The one-electron bond of charges 0.3 and 0.12, over all distances

In atomic units and in the continuum, h = −∇²/2 − 0.3/r₁ − 0.12/r₂ has the ground-state energy ε when its centres are fixed R apart. Bound E, the least value of ε + 0.036/R.

Final and intermediate bounds are rounded outwards (lower ones down, upper ones up), with their coefficients and those of P rounded in the safe direction. The gap comes from the printed bounds.

1. Local energies at a few distances. Put ξ = (r₁ + r₂)/R, η = (r₂ − r₁)/R, x = (1 − η)/2 and ψ = (ξ + c)^σ·e^(βη − pξ)P(x), with σ = 0.42R/(2p) − 1. Then hψ/ψ + 2p²/R² = (GP/P − f)/(2r₁r₂), where y = 1/(ξ + c),
f = σ[2pc + σ + 1 − 2(p(c² − 1) + cσ)y + (σ − 1)(c² − 1)y²] and GP = x(1 − x)(4(p² − β²)P + 4βP′ − P″) + (1 − 2x)((2β − 0.18R)P − P′).
By Barta's inequality, P > 0 and GP ≥ P·max f prove that h is at least −2p²/R². P comes from the power series, and a polynomial is nonnegative on [0, 1] if its coefficients' running sums are.
R = 2, p = 0.403: σ = 0.84/0.806 − 1 ≈ 0.042184, and c = 0.97 gives f ≤ 0.0770 − 0.0014y + 0.0024y² ≤ 0.077 for 0 < y ≤ 1/1.97. With β = 0.15, P = 1 − 0.14x + 0.08x² has GP − 0.077P = 0.003 + 0.014816x − 0.00574504x² + 0.03671992x³ − 0.04477088x⁴ ≥ 0. So R²ε ≥ −0.324818.
R = 2.4, p = 0.477: σ = 1.008/0.954 − 1 ≈ 0.056604, and c = 0.96 gives f ≤ 0.1117 − 0.0019y + 0.0042y² ≤ 0.1119 for 0 < y ≤ 1/1.96. With β = 0.175, P = 1 − 0.194x + 0.116x² has GP − 0.1119P = 0.0001 + 0.0014326x − 0.000521904x² + 0.10078496x³ − 0.091363456x⁴ ≥ 0. So R²ε ≥ −0.455058.
R = 3, p = 0.586: σ = 1.26/1.172 − 1 ≈ 0.075085, and c = 0.96 gives f ≤ 0.1653 − 0.0039y + 0.0055y² ≤ 0.1653 for 0 < y ≤ 1/1.96. With β = 0.3, P = 1 − 0.106x + 0.141x² + 0.021x³ has GP − 0.1653P = 0.0007 + 0.0015458x − 0.000551204x² + 0.220423948x³ − 0.19975008x⁴ − 0.021285264x⁵ ≥ 0. So R²ε ≥ −0.686792.
R = 3.7, p = 0.71: σ = 1.554/1.42 − 1 ≈ 0.094366, and c = 0.95 gives f ≤ 0.2306 − 0.0038y + 0.0084y² ≤ 0.2309 for 0 < y ≤ 1/1.95. With β = 0.3, P = 1 − 0.3x + 0.23x² has GP − 0.2309P = 0.0031 − 0.00253x + 0.030793x² + 0.356252x³ − 0.380972x⁴ ≥ 0. So R²ε ≥ −1.0082.
R = 4.6, p = 0.863: σ = 1.932/1.726 − 1 ≈ 0.11935, and c = 0.95 gives f ≤ 0.3293 − 0.0069y + 0.0103y² ≤ 0.3293 for 0 < y ≤ 1/1.95. With β = 0.4, P = 1 − 0.358x + 0.308x² + 0.011x³ has GP − 0.3293P = 0.0007 + 0.0021894x + 0.000838392x² + 0.770342316x³ − 0.746889572x⁴ − 0.025729836x⁵ ≥ 0. So R²ε ≥ −1.489538.
R = 5.9, p = 1.07: σ = 2.478/2.14 − 1 ≈ 0.15794, and c = 0.9 gives f ≤ 0.488 + 0.020y + 0.026y² ≤ 0.506 for 0 < y ≤ 1/1.9. With β = 0.5, P = 1 − 0.568x + 0.438x² − 0.046x³ + 0.068x⁴ has GP − 0.506P = 0.002224x − 0.0020288x² + 0.0135176x³ + 0.4031456x⁴ − 0.1274936x⁵ − 0.2434128x⁶ ≥ 0. So R²ε ≥ −2.2898.

2. Between them. R²ε is concave, since in units of R the operator R²h is linear in R. So it lies above its chords, and for U = ε + 0.036/R:
R ≤ 1.7: the united atom gives R²ε ≥ −0.0882R², and U ≥ −0.0671.
1.7 to 2: R²ε ≥ 0.1413 − 0.2331R, so U ≥ 0.1413/R² − 0.1971/R ≥ −0.0671, with the minimum at R = 1.7.
2 to 2.4: R²ε ≥ 0.3263 − 0.3256R, so U ≥ 0.3263/R² − 0.2896/R ≥ −0.0643, with the minimum at R ≈ 2.25.
2.4 to 3: R²ε ≥ 0.4720 − 0.3863R, so U ≥ 0.4720/R² − 0.3503/R ≥ −0.0650, with the minimum at R ≈ 2.69.
3 to 3.7: R²ε ≥ 0.6908 − 0.4592R, so U ≥ 0.6908/R² − 0.4232/R ≥ −0.0649, with the minimum at R ≈ 3.26.
3.7 to 4.6: R²ε ≥ 0.9709 − 0.5349R, so U ≥ 0.9709/R² − 0.4989/R ≥ −0.0641, with the minimum at R ≈ 3.89.
4.6 to 5.9: R²ε ≥ 1.3422 − 0.6156R, so U ≥ 1.3422/R² − 0.5796/R ≥ −0.0626, with the minimum at R ≈ 4.63.
R ≥ 5.9: ε rises with R (Lieb and Simon), so U ≥ −2.2898/5.9² ≥ −0.0658.
The least of these gives E ≥ −0.0671.

3. A trial state at R = 2.8. Take e^(−0.53ξ)Y with Y = 1 + 0.27η + 0.07η². The volume element is (ξ² − η²)dξ dη. So for charges Z₁ and Z₂ and a decay rate w in ξ, ⟨h⟩ = 2⟨w²(ξ² − 1) + (1 − η²)Y′²/Y² − R(Z₁ + Z₂)ξ − R(Z₁ − Z₂)η⟩/(R²⟨ξ² − η²⟩), with separate averages over ξ and η. The weight e^(−1.06ξ) on ξ > 1 gives ⟨ξ⟩ = 103/53 and ⟨ξ²⟩ = 13109/2809. Also
Y² = 1 + 0.54η + 0.2129η² + 0.0378η³ + 0.0049η⁴ and (1 − η²)Y′² = 0.0729 + 0.0756η − 0.0533η² − 0.0756η³ − 0.0196η⁴.
The weight Y² has mean 20099/18750 on |η| < 1, and gives ⟨η⟩ = 14067/80396, ⟨η²⟩ = 14123/40198 and ⟨(1 − η²)Y′²/Y²⟩ = 3841/80396. So
⟨h⟩ ≈ 2(0.53²·3.6668 + 0.047776 − 1.176·1.9434 − 0.504·0.17497)/(2.8²(4.6668 − 0.35134)), and ⟨h⟩ ≤ −0.0766. Hence E ≤ −0.0766 + 0.036/2.8 ≤ −0.0637.

Result: −0.0671 ≤ E ≤ −0.0637. The gap is 18.2% of the trial state's bond energy, 0.0187. Numerical separation gives −0.0638 (uncertified), 0.0033 above the lower bound and 0.0001 below the upper. Against the separated limit −0.045, the bond is worth between 0.0187 and 0.0221. The weakest stretches start at R = 0 and 1.7.